H₅⁴⁺ as an irregular planar cluster: a lower bound from the local energy, built term by term

An electron moves around these fixed nuclei, with positions (x, y, z) in bohr:
  1: charge 1 at (−3.5, 1.9, 0)
  2: charge 1 at (−2.5, −2.1, 0)
  3: charge 1 at (0.5, 1.6, 0)
  4: charge 1 at (1.6, −2.8, 0)
  5: charge 1 at (4, 1.3, 0)
E is the ground-state energy. In atomic units, without the constant repulsion between the nuclei, H = −∇²/2 + V, where V is the sum over the nuclei of −(charge)/(distance from the nucleus). Write Δ for ∇².
A variational calculation with many Gaussians gives E ≈ −1.5008 (computed). The task is to prove a lower bound without a basis set.

Terms that are alike share a coefficient, and are written as sums:
  Σ is over all the nuclei
  Σ_A is over nucleus 1
  Σ_B is over nucleus 2
  Σ_C is over nucleus 3
  Σ_D is over nucleus 4
  Σ_F is over nucleus 5
  Σ_L is over the pair (1, 3), 4.0 apart
  Σ_M is over the pair (1, 2), 4.1 apart
  Σ_N is over the pair (2, 4), 4.2 apart
  Σ_P is over the pair (2, 3), 4.8 apart
Inside a sum, a is the electron's distance from the first nucleus and b from the second. So |∇a| = 1 and Δa = 2/a, and c = ∇a·∇b is the cosine of the angle between the directions to the two nuclei. Also r² = x² + y² + z².

The local energy of φ = exp(−S) is
  W = Hφ/φ = V + ΔS/2 − |∇S|²/2.
For any state ψ, integration by parts gives ⟨ψ|H − W|ψ⟩ = ∫|∇ψ − ψ∇φ/φ|²/2 ≥ 0, so E ≥ inf W (Barta's inequality). Here S must be finite inside the region. It may have cusps, but no kink across a surface, which would add a delta function to W. W is concave in the coefficients of S, so optimizing them is a convex problem with one constraint for each configuration, and only a few constraints are active. Adding a multiple of f to S changes W at the rate Δf/2 − ∇S·∇f. It can raise the best bound by at most its coefficient times the sum of these rates, weighted by the active constraints' Lagrange multipliers. Limits are for ε → 0⁺. Where W diverges, the constraint is that its leading coefficient is not negative, and the rates are those of that coefficient. The rates use the printed coefficients. Multipliers and optimized values are only computed. The multipliers add up to 1, apart from those where W diverges, and negligible ones are left out. “Proved” means that W ≥ the bound was verified for all configurations by interval arithmetic on boxes, with 1/r as a coordinate far away, and with each pole bounded through its coefficient. Proved bounds are rounded down, and the gaps and their percentages come from the bounds and E as printed.

Start with S = α Σ_A(a) + β Σ_B(a) + γ Σ_C(a) + δ Σ_D(a) + η Σ_F(a), a product of orbitals on all the nuclei. W's poles at the nuclei must not be negative, so α ≥ 1, β ≥ 1, γ ≥ 1, δ ≥ 1 and η ≥ 1. But far away all the ∇a are parallel, so |∇S|² tends to at least 25, and the best bound is only −25/2. S needs each cusp only near its own nucleus.

Each new term comes from a scan of simple ones, with additive constants sized from the variational calculation. Every candidate in turn is added, with all the coefficients roughly optimized, and one is picked by how close its bound comes to the computed E, with a penalty for a long formula. The other candidates shown are sampled afterwards, favouring those that gain, but leaving out any that beat it or nearly tie. Pairs of the candidates shown are tried too, though some may be skipped. A pair is kept only if it looks clearly better than those tried that include the term picked and have no tiny coefficient. The search also tries dropping a term that it added earlier. These tries are reported only when they are adopted.

Round 1. About 380 candidates are tried for a term ζf, including these:
  f = Σ_P((a − b)³), Δf = Σ_P(−6a²/b + 30a + 6b²/a − 30b − 12ac + 12bc).
  f = Σ_L(b/(2 + a)), Δf = Σ_L(2/(b(2 + a)) − 2b/(a(2 + a)²) − 2c/(2 + a)² + 2b/(2 + a)³).
  f = Σ_M((a − b)³), Δf = Σ_M(−6a²/b + 30a + 6b²/a − 30b − 12ac + 12bc).
  f = ln(Σ(exp(−0.8a))), for which, with m for the sum, ∇m = Σ((−0.8 exp(−0.8a))∇a), Δm = Σ((0.64 − 1.6/a) exp(−0.8a)) and Δf = Δm/m − |∇m|²/m².
With all the coefficients optimized again:
  f | best ζ | bound
  Σ_P((a − b)³) | no gain (meaning under about 1% of what is left to gain)
  Σ_L(b/(2 + a)) | −3.2 | −8.10
  Σ_M((a − b)³) | no gain
  ln(Σ(exp(−0.8a))) | −1.3 | −1.58
Keep ln(Σ(exp(−0.8a))), so that S = α Σ_A(a) + β Σ_B(a) + γ Σ_C(a) + δ Σ_D(a) + η Σ_F(a) + ζ ln(Σ(exp(−0.8a))).
With ζ = −1.31, η = 0.05, δ = 0.038, γ = 0.13, β = 0.05 and α = 0.04, E ≥ −1.589 is proved, which leaves a gap of 0.088 to the computed E.
At the optimum, the active constraints are:
  (1) (0.5, 0.5, 0.9), 1.4 from nucleus 3: multiplier 0.608
  (2) (0.6, 2.34, 0.01), 0.75 from nucleus 3: multiplier 0.37
  (3) (−2.7, −2.2, 0), 0.22 from nucleus 2: multiplier 0.02
  (4) (1.62, −2.86, 0), 0.063 from nucleus 4: multiplier 0.002
  (5) (ε − 3.5, 1.9, 0), on nucleus 1: εW → α − 0.738ζ − 1 (to three digits), multiplier 0.038

Round 2. About 370 candidates are tried for a term κf, including these:
  f = Σ_C(√(5 + a²)), Δf = Σ_C(3/√(5 + a²) − a²/((5 + a²)√(5 + a²))).
  f = ln(Σ(exp(−2a))), for which, with m for the sum, ∇m = Σ((−2 exp(−2a))∇a), Δm = Σ((4 − 4/a) exp(−2a)) and Δf = Δm/m − |∇m|²/m².
  f = ln(Σ_A(exp(−a)) + Σ_B(exp(−a)) + 0.5 Σ_C(exp(−a)) + Σ_D(exp(−a)) + Σ_F(exp(−a))).
  f = Σ_N(ln(5 + (a − b)²)), Δf = Σ_N(4(a − b)/(a(5 + (a − b)²)) − 4(a − b)/(b(5 + (a − b)²)) + 4(1 − c)/(5 + (a − b)²) + 8(a − b)²(c − 1)/(5 + (a − b)²)²).
  f = ln(Σ_A(exp(−a)) + Σ_B(exp(−a)) + 0.7 Σ_C(exp(−a)) + Σ_D(exp(−a)) + Σ_F(exp(−a))).
The rates are left out, because not all their weighted sums are reliable.
With all the coefficients optimized again:
  f | best κ | bound
  Σ_C(√(5 + a²)) | 0.19 | −1.571
  ln(Σ(exp(−2a))) | −0.024 | −1.581
  ln(Σ_A(exp(−a)) + Σ_B(exp(−a)) + 0.5 Σ_C(exp(−a)) + Σ_D(exp(−a)) + Σ_F(exp(−a))) | 0.93 | −1.552
  Σ_N(ln(5 + (a − b)²)) | 0.033 | −1.584
  ln(Σ_A(exp(−a)) + Σ_B(exp(−a)) + 0.7 Σ_C(exp(−a)) + Σ_D(exp(−a)) + Σ_F(exp(−a))) | 0.48 | −1.582
Keep ln(Σ_A(exp(−a)) + Σ_B(exp(−a)) + 0.5 Σ_C(exp(−a)) + Σ_D(exp(−a)) + Σ_F(exp(−a))), so that S = α Σ_A(a) + β Σ_B(a) + γ Σ_C(a) + δ Σ_D(a) + η Σ_F(a) + ζ ln(Σ(exp(−0.8a))) + κ ln(Σ_A(exp(−a)) + Σ_B(exp(−a)) + 0.5 Σ_C(exp(−a)) + Σ_D(exp(−a)) + Σ_F(exp(−a))).
With κ = 0.9, ζ = −2.52, η = 0.03, δ = 0.023, γ = 0.09, β = 0.04 and α = 0.02, E ≥ −1.555 is proved, which leaves a gap of 0.054.
At the optimum, the active constraints are:
  (1) (0.51, 1.63, 1.02), 1.0 from nucleus 3: multiplier 0.405
  (2) (0.8, −0.8, 0), 2.2 from nucleus 4: multiplier 0.36
  (3) (0.5, 2.4, 0), 0.80 from nucleus 3: multiplier 0.19
  (4) (−2.7, −2.3, 0), 0.28 from nucleus 2: multiplier 0.04
  (5) (2.2, 0.9, 0), 1.8 from nuclei 3 and 5: multiplier 0.005
  (6) (ε − 3.5, 1.9, 0), on nucleus 1: εW → α − 0.738ζ − 0.974κ − 1 (to three digits), multiplier 0.0038

Round 3. About 360 candidates are tried for a term νf, including these:
  f = Σ_P(ln(2 + ab)), Δf = Σ_P(2a/(b(2 + ab)) + 2b/(a(2 + ab)) + 2c/(2 + ab) − a²/(2 + ab)² − b²/(2 + ab)² − 2abc/(2 + ab)²).
  f = Σ_C(√(5 + a²)).
  f = Σ_L(ab/(0.5 + a + b)), Δf = Σ_L(2a/(b(0.5 + a + b)) + 2b/(a(0.5 + a + b)) + 2c/(0.5 + a + b) − 2a(2 + c)/(0.5 + a + b)² − 2b(2 + c)/(0.5 + a + b)² + 4ab(1 + c)/(0.5 + a + b)³).
  f = Σ_L(1/(a + b)), Δf = Σ_L(−2/(a(a + b)²) − 2/(b(a + b)²) + 4(1 + c)/(a + b)³).
  f = Σ_L((a − b)³), Δf = Σ_L(−6a²/b + 30a + 6b²/a − 30b − 12ac + 12bc).
  f = Σ_M((a − b)²), Δf = Σ_M(12 − 4a/b − 4b/a − 4c).
  f = Σ_P(1/(5 + ab)), Δf = Σ_P(−2a/(b(5 + ab)²) − 2b/(a(5 + ab)²) − 2c/(5 + ab)² + 2a²/(5 + ab)³ + 2b²/(5 + ab)³ + 4abc/(5 + ab)³).
With all the coefficients optimized again:
  f | rates at (1), (2), (3), (4), (5), (6) | weighted sum | best ν | bound
  Σ_P(ln(2 + ab)) | −0.32, 0.034, −0.35, 2.4, −0.075, 0 | −0.088 | −0.012 | −1.551
  Σ_C(√(5 + a²)) | 0.14, 0.16, 0.22, −0.94, 0.16, 0 | 0.12 | 0.18 | −1.538
  Σ_L(ab/(0.5 + a + b)) | −0.14, 0.023, −0.054, −0.38, 0.0045, 0.89 | −0.070 | −0.11 | −1.547
  Σ_L(1/(a + b)) | 0.021, 0.0054, 0.011, 0.022, 0.012, −0.062 | 0.013 | 0.68 | −1.545
  Σ_L((a − b)³) | 16, 3.3, 17, −0.64, −16, 48 | 11 | 0.0011 | −1.544
  Σ_M((a − b)²) | 0.62, −0.21, −1.7, −21, 0.44, −8.2 | −1.0 | −0.0040 | −1.550
  Σ_P(1/(5 + ab)) | 0.030, 0.000074, 0.037, −0.19, 0.0089, 0 | 0.012 | 0.23 | −1.550
Keep Σ_C(√(5 + a²)), so that S = α Σ_A(a) + β Σ_B(a) + γ Σ_C(a) + δ Σ_D(a) + η Σ_F(a) + ζ ln(Σ(exp(−0.8a))) + κ ln(Σ_A(exp(−a)) + Σ_B(exp(−a)) + 0.5 Σ_C(exp(−a)) + Σ_D(exp(−a)) + Σ_F(exp(−a))) + ν Σ_C(√(5 + a²)).
With ν = 0.17, κ = 0.83, ζ = −2.49, η = −0.002, δ = 0.025, γ = 0.001, β = 0.04 and α = −0.02, E ≥ −1.54 is proved, which leaves a gap of 0.039.

So far, S = −0.02 Σ_A(a) + 0.04 Σ_B(a) + 0.001 Σ_C(a) + 0.025 Σ_D(a) − 0.002 Σ_F(a) − 2.49 ln(Σ(exp(−0.8a))) + 0.83 ln(Σ_A(exp(−a)) + Σ_B(exp(−a)) + 0.5 Σ_C(exp(−a)) + Σ_D(exp(−a)) + Σ_F(exp(−a))) + 0.17 Σ_C(√(5 + a²))
gives E ≥ −1.54. The gap is 2.6% of the binding energy, −E.

The search went further. Those steps are left out, as each gained little or was not proved, but they did lead to a better bound. The best one proved is E ≥ −1.536, which leaves a gap of 0.035, and comes from
  S = −0.004 Σ_A(a) + 0.098 Σ_B(a) − 0.061 Σ_C(a) + 0.038 Σ_D(a) + 0.01 Σ_F(a) − 2.56 ln(Σ(exp(−0.8a))) + 0.9 ln(Σ_A(exp(−a)) + Σ_B(exp(−a)) + 0.5 Σ_C(exp(−a)) + Σ_D(exp(−a)) + Σ_F(exp(−a))) + 0.2 Σ_C(√(5 + a²)) − 0.4 Σ_P(a/(5 + b)).